Bosons with frustrated hopping on the kagome lattice at filling 1

Each site of the infinite kagome lattice (corner-sharing triangles) holds any number of bosons, n = b†b. A site has 4 neighbours.
H = Σ_⟨ij⟩ K_ij + Σ u_i, with K_ij = b_i†b_j + h.c. and u = 2n(n − 1).
Bound e, the lowest energy per site at mean density ⟨n⟩ = 1.

Bounds and percentage ranges are rounded outwards (lower ends down, upper ends up). Gaps and other percentages come from the printed numbers.

Anderson's bound writes H as a sum of overlapping cluster Hamiltonians h, each at least its lowest level. A chemical potential handles the density: replacing u by v = u + 0.4n shifts e by 0.4. Each h conserves N = Σ n, so small N can be diagonalized (levels at or near the minimum are rounded down, to certified floors). For the tail of large N, h is bounded by a sum of one-site floors, since ±K_ij ≤ n_i + n_j.
A bond has h = K₁₂ + ¼(v₁ + v₂). On |0, 2⟩, |1, 1⟩, |2, 0⟩ it is [1.2, √2, 0; √2, 0.2, √2; 0, √2, 1.2]. For N = 0…4 the lowest levels are 0, −0.9, −1.3616, −1.346, −0.847. For whole n the floor is 0.5n² − 1.4n ≥ n − 2.8 on each end, so h ≥ N − 5.6, which is at least −0.6 from N = 5 on. So e ≥ −0.4 + 2 × (−1.3616) ≥ −3.124.

For the star of bonds around a site, let h be 0.59u + 0.34n at the centre, plus the mean of 0.41u + 0.74n + 2K over its 4 neighbours. For N = 0…10 the lowest levels are 0, −0.74, −1.176, −1.454, −1.608, −1.6508, −1.585, −1.414, −1.138, −0.76, −0.279. For whole n the floor is 1.18n² − 2.84n ≥ 0.51n − 2.17 on the centre and 0.205n² − 0.52n ≥ 0.51n − 1.245 on each of 4 tips, so h ≥ 0.51N − 7.15, which is at least −1.54 from N = 11 on. The stars add up to H with u replaced by u + 1.08n, so e ≥ −1.08 − 1.6508 ≥ −2.731.

Trial states bound e from above. The best Gutzwiller product of one-site states that was found has probabilities P(0), P(1), … ≈ 0.197, 0.618, 0.174, 0.011, <0.001, … with |⟨b⟩| = 0.89; its phases are optimized over a 3-site cell. From its unrounded amplitudes, on-site energy 0.837 and hopping −1.592 give e ≤ −0.755. Products of clusters of 2 sites, holding 1/4 of the bonds, give −0.780. Those of 3 sites, holding 1/2 of the bonds, give −0.805.

In the table, a cluster's bonds first have equal weights within a class, each with its share of its ends. Then each u, n and bond gets its own weight. The chemical potential is optimized for every entry. Sectors up to the listed N are certified one by one. A star's rim is the bonds among its tips. An asterisk means that the tail's floor is reached, so a higher N could do better. Gaps from the reweighted bounds to −0.805 are relative to T = 1.56, the size of the hopping energy in the cluster product.
clusters | sites | N ≤ | states in the largest sector | e ≥ (equal) | e ≥ (reweighted) | gap | seconds
bonds | 2 | 24 | 25 | −3.124 | −3.124 | 149% | 0.09
pairs of adjacent bonds | 3 | 8 | 45 | −2.906 | −2.896 | 134% | 0.1
triangles | 3 | 8 | 45 | −1.294 | −1.294 | 31% | 0.04
stars | 5 | 13 | 2380 | −2.736 | −2.731 | 123% | 11
stars with their rims | 5 | 13 | 2380 | −1.216* | −1.184* | 24% | 10

For the stars with their rims, leaving the weights of n, of u or of the bonds unoptimized gives −1.203, −1.200 or −1.202. With all weights free, also making equivalent sites agree on every P(n) up to n = 4 gives −1.156. Thus −1.156 ≤ e ≤ −0.805, and the Gutzwiller bound is too high by 3.2% to 26% of T.

With the hopping scaled by s, using reweighted stars with their rims:
s | e ≥ | Gutzwiller e ≤ | its largest |⟨b⟩|
1/4 | −0.123 | 0.000 | 0
1/2 | −0.409 (limited by the tail) | −0.082 | 0.67
3/4 | −0.770 (limited by the tail) | −0.379 | 0.83
5/4 | −1.666 (limited by the tail) | −1.168 | 0.92
3/2 | −2.433 (limited by the tail) | −1.602 | 0.94
2 | −4.286 (limited by the tail) | −2.507 | 0.96
As e is concave in s, the true hopping energy at s = 1 is at least (−2.433 + 0.805)/0.5 = −3.256 and at most (−0.805 + 0.123)/0.75 < −0.909.